Half molecule, half atom: a lower bound for masses 1, 0.8 and 2 and charges −1, −1 and 1

In the 3D continuum (ħ = 1), three particles with masses 1, 0.8 and 2 and charges −1, −1 and 1 have
H = p₁²/2 + 5p₂²/8 + p₃²/4 + 1/r₁₂ − 1/r₁₃ − 1/r₂₃.
E is the bottom of the spectrum at zero total momentum.

Final and intermediate bounds are rounded outwards (lower ones down, upper ones up), with their coefficients and those of P rounded in the safe direction. Gaps come from the printed bounds.

1. The split. H is the sum of a molecule with 1 and 2 fixed and an atom with 3 fixed, so E is at least the sum of their lowest energies:
H′ = p₃²/4 + 0.32(1.05/r₁₂ − 1/r₁₃ − 1/r₂₃),
H″ = p₁²/2 + 5p₂²/8 + 0.664/r₁₂ − 0.68/r₁₃ − 0.68/r₂₃.
By scaling, H′ is at least 2·0.32² times the least value of ε + 1.05/R, where ε is the lowest level of h = −∇²/2 − 1/r₁ − 1/r₂ with centres R apart.

2. The molecule at a few distances. Put ξ = (r₁ + r₂)/R, η = (r₂ − r₁)/R, x = η² and ψ = (ξ + c)^σ·e^(−pξ)P(x), with σ = 2R/(2p) − 1. Then hψ/ψ + 2p²/R² = (GP/P − f)/(2r₁r₂), where y = 1/(ξ + c),
f = σ[2pc + σ + 1 − 2(p(c² − 1) + cσ)y + (σ − 1)(c² − 1)y²] and GP = (1 − x)(p²P − 2P′ − 4xP″) + 4xP′.
By Barta's inequality, P > 0 and GP ≥ P·max f prove that h is at least −2p²/R². P comes from the power series, and a polynomial is nonnegative on [0, 1] if its coefficients' running sums are.
R = 1.4, p = 1.14: σ = 2.8/2.28 − 1 ≈ 0.22807, and c = 0.9 gives f ≤ 0.749 + 0.006y + 0.034y² ≤ 0.762 for 0 < y ≤ 1/1.9. P = 1 + 0.26x has GP − 0.762P = 0.0176 + 0.400176x − 0.337896x² ≥ 0. So R²ε ≥ −2.5992.
R = 3.7, p = 2.38: σ = 7.4/4.76 − 1 ≈ 0.55462, and c = 0.895 gives f ≤ 3.226 − 0.025y + 0.050y² ≤ 3.227 for 0 < y ≤ 1/1.895. P = 1 + 1.218x + 0.384x² + 0.057x³ has GP − 3.227P = 0.0014 + 0.0043532x + 0.0067224x² + 0.3578022x³ − 0.3228708x⁴ ≥ 0. So R²ε ≥ −11.3288.
R = 8.9, p = 4.94: σ = 17.8/9.88 − 1 ≈ 0.80162, and c = 0.92 gives f ≤ 8.731 + 0.035y + 0.025y² ≤ 8.757 for 0 < y ≤ 1/1.92. P = 1 + 7.823x + 12.07x² + 7.981x³ + 2.956x⁴ + 0.714x⁵ has GP − 8.757P = 0.0006 + 0.0977518x − 0.0849008x² − 0.0099374x³ + 0.058218x⁴ + 17.5746308x⁵ − 17.4241704x⁶ ≥ 0. So R²ε ≥ −48.8072.

3. Between them. R²ε is concave, since in units of R the operator R²h is linear in R. So it lies above its chords, and for U = ε + 1.05/R:
R ≤ 0.75: the united atom gives R²ε ≥ −2R², and U ≥ −0.6.
0.75 to 1.4: R²ε ≥ 0.576 − 2.268R, so U ≥ 0.576/R² − 1.218/R ≥ −0.644, with the minimum at R ≈ 0.946.
1.4 to 3.7: R²ε ≥ 2.715 − 3.796R, so U ≥ 2.715/R² − 2.746/R ≥ −0.695, with the minimum at R ≈ 1.98.
3.7 to 8.9: R²ε ≥ 15.340 − 7.208R, so U ≥ 15.340/R² − 6.158/R ≥ −0.619, with the minimum at R ≈ 4.98.
R ≥ 8.9: ε rises with R (Lieb and Simon), so U ≥ −48.8072/8.9² ≥ −0.617.
So H′ ≥ −2·0.32²·0.695 ≥ −0.1424.

4. The atom. Without 0.664/r₁₂ the ground state is exp(−0.68r₁₃ − 0.544r₂₃), at −0.2312 − 0.18496 = −0.41616, and the next level is 0.13872 higher. The bare ground state has ⟨r₁₂⟩ = 3/1.36 + 3/1.088 − (3·0.68² + 7·0.68·0.544 + 3·0.544²)/(2·1.224³) ≤ 3.637, so by Cauchy–Schwarz 0.664/r₁₂ is at least 0.664/3.637 times its projector. That lifts this one state and leaves the next level where it is.
H″ ≥ −0.41616 + min(0.664/3.637, 0.13872) ≥ −0.2775. Together, E ≥ −0.1424 − 0.2775 = −0.4199.

5. Bazley's bound on the whole of H. With p₃² dropped, the bare state exp(−r₁₃ − 0.8r₂₃) has ⟨r₁₂⟩ ≤ 2.474, and the same projection gives E ≥ −0.9 + min(1/2.474, 0.3) = −0.6.

6. A trial state. Any state's mean energy bounds E from above. Put r₁₂ = x + y, r₁₃ = x + z, r₂₃ = y + z, with volume r₁₂r₁₃r₂₃ dx dy dz. For the weight exp(−αx − βy − γz), let Π = αβγ. In units of 1/Π³, the overlap (the integral of 1) is 2(α + β + γ)(αβ + αγ + βγ) − 4Π, and the integral of 1/r₁₂ is 2α²β² + (α + β + γ)Π. By parts, ψ = e^(−F) has ⟨p²⟩ = ⟨∇²F⟩/2. Take ψ = exp(−11r₁₃/2 − r₂₃/2).
ψ² has (α, β, γ) = (11, 1, 12), Π = 132 and overlap 2·24·155 − 4·132 = 6912. 1/r₁₂ gives 2·11² + 3168 = 3410, 1/r₁₃ gives 2·132² + 3168 = 38016 and 1/r₂₃ gives 2·12² + 3168 = 3456.
Then p₁² gives (11/2)·38016 = 209088, p₂² gives (1/2)·3456 = 1728 and p₃² gives (11/2)·38016 + (1/2)·3456 = 210816. The kinetic energy is (1/2)·209088 + (5/8)·1728 + (1/4)·210816 = 158328 and the net attraction is −3410 + 38016 + 3456 = 38062.
Multiplying the exponents by λ gives ⟨H⟩ ≤ 22.907λ² − 5.5066λ. At λ ≈ 0.1202, E ≤ −5.5066²/(4·22.907) ≤ −0.3309. That fails to prove binding: an atom with the other particle far away does better, E ≤ −1/3 ≤ −0.3333.

Result: −0.4199 ≤ E ≤ −0.3333. Relative to the separate atom's binding, 0.3333, the gaps are 26.0% (molecule plus atom) and 80.0% (Bazley).

Second case. Three particles with masses 1, 0.8 and 2 and charges −1, −1 and 5/4 have
H = p₁²/2 + 5p₂²/8 + p₃²/4 + 1/r₁₂ − 5/(4r₁₃) − 5/(4r₂₃).

1. The split.
H′ = p₃²/4 + 0.375(1/r₁₂ − 1/r₁₃ − 1/r₂₃),
H″ = p₁²/2 + 5p₂²/8 + 5/(8r₁₂) − 7/(8r₁₃) − 7/(8r₂₃).
By scaling, H′ is at least 2·0.375² times the least value of ε + 1/R, where ε is the lowest level of h = −∇²/2 − 1/r₁ − 1/r₂ with centres R apart.

2. The molecule at a few distances.
R = 1.1, p = 0.928: σ = 2.2/1.856 − 1 ≈ 0.18534, and c = 0.92 gives f ≤ 0.5362 − 0.0103y + 0.0232y² ≤ 0.5372 for 0 < y ≤ 1/1.92. P = 1 + 0.16x has GP − 0.5372P = 0.003984 + 0.15065344x − 0.13778944x² ≥ 0. So R²ε ≥ −1.722368.
R = 2, p = 1.49: σ = 4/2.98 − 1 ≈ 0.34228, and c = 0.9 gives f ≤ 1.378 − 0.017y + 0.043y² ≤ 1.381 for 0 < y ≤ 1/1.9. P = 1 + 0.41x + 0.05x² has GP − 1.381P = 0.0191 − 0.016069x + 0.131714x² − 0.111005x³ ≥ 0. So R²ε ≥ −4.4402.
R = 4.1, p = 2.58: σ = 8.2/5.16 − 1 ≈ 0.58915, and c = 0.896 gives f ≤ 3.661 − 0.022y + 0.048y² ≤ 3.663 for 0 < y ≤ 1/1.896. P = 1 + 1.49x + 0.56x² + 0.09x³ has GP − 3.663P = 0.0134 + 0.023766x + 0.258268x² + 0.321822x³ − 0.599076x⁴ ≥ 0. So R²ε ≥ −13.3128.
R = 8.5, p = 4.78: σ = 17/9.56 − 1 ≈ 0.77824, and c = 0.9 gives f ≤ 8.080 + 0.324y + 0.033y² ≤ 8.260 for 0 < y ≤ 1/1.9. P = 1 + 7.29x + 10.6x² + 6.67x³ + 2.41x⁴ has GP − 8.260P = 0.0084 + 0.041036x − 0.027796x² + 0.291588x³ + 56.279216x⁴ − 55.064644x⁵ ≥ 0. So R²ε ≥ −45.6968.

3. Between them. R²ε is concave, since in units of R the operator R²h is linear in R. So it lies above its chords, and for U = ε + 1/R:
R ≤ 0.73: the united atom gives R²ε ≥ −2R², and U ≥ −0.631.
0.73 to 1.1: R²ε ≥ 0.229 − 1.775R, so U ≥ 0.229/R² − 0.775/R ≥ −0.632, with the minimum at R = 0.73.
1.1 to 2: R²ε ≥ 1.599 − 3.020R, so U ≥ 1.599/R² − 2.02/R ≥ −0.638, with the minimum at R ≈ 1.58.
2 to 4.1: R²ε ≥ 4.011 − 4.226R, so U ≥ 4.011/R² − 3.226/R ≥ −0.649, with the minimum at R ≈ 2.49.
4.1 to 8.5: R²ε ≥ 16.863 − 7.36R, so U ≥ 16.863/R² − 6.36/R ≥ −0.600, with the minimum at R ≈ 5.30.
R ≥ 8.5: ε rises with R (Lieb and Simon), so U ≥ −45.6968/8.5² ≥ −0.633.
So H′ ≥ −2·0.375²·0.649 ≥ −0.1826.

4. The atom. Without 5/(8r₁₂) the ground state is exp(−7r₁₃/8 − 0.7r₂₃), at −49/128 − 0.30625 = −441/640, and the next level is 147/640 higher. The bare ground state has ⟨r₁₂⟩ = 3/(7/4) + 3/1.4 − (3·(7/8)² + 7·(7/8)·0.7 + 3·0.7²)/(2·1.575³) ≤ 2.827, so by Cauchy–Schwarz 5/(8r₁₂) is at least (5/8)/2.827 times its projector.
H″ ≥ −441/640 + min((5/8)/2.827, 147/640) ≥ −0.4680. Together, E ≥ −0.1826 − 0.4680 = −0.6506.

5. Bazley's bound on the whole of H. With p₃² dropped, the bare state exp(−5r₁₃/4 − r₂₃) has ⟨r₁₂⟩ ≤ 1.979, and the same projection gives E ≥ −45/32 + min(1/1.979, 15/32) = −0.9375.

6. A trial state. Take ψ = exp(r₁₂/2 − 9r₁₃/2 − 3r₂₃).
ψ² has (α, β, γ) = (8, 5, 15), Π = 600 and overlap 2·28·235 − 4·600 = 10760. 1/r₁₂ gives 2·40² + 16800 = 20000, 1/r₁₃ gives 2·120² + 16800 = 45600 and 1/r₂₃ gives 2·75² + 16800 = 28050.
Then p₁² gives −(1/2)·20000 + (9/2)·45600 = 195200, p₂² gives −(1/2)·20000 + 3·28050 = 74150 and p₃² gives (9/2)·45600 + 3·28050 = 289350. The kinetic energy is (1/2)·195200 + (5/8)·74150 + (1/4)·289350 = 865125/4 and the net attraction is −20000 + (5/4)·45600 + (5/4)·28050 = 144125/2.
Multiplying the exponents by λ gives ⟨H⟩ ≤ 20.101λ² − 6.6972λ. At λ ≈ 0.1666, E ≤ −6.6972²/(4·20.101) ≤ −0.5578.

Result: −0.6506 ≤ E ≤ −0.5578. Relative to the trial state's total binding, 0.5578, the gaps are 16.6% (molecule plus atom) and 68.1% (Bazley). A large basis gives −0.5790 (uncertified), 0.0716 above the lower bound and 0.0212 below the upper.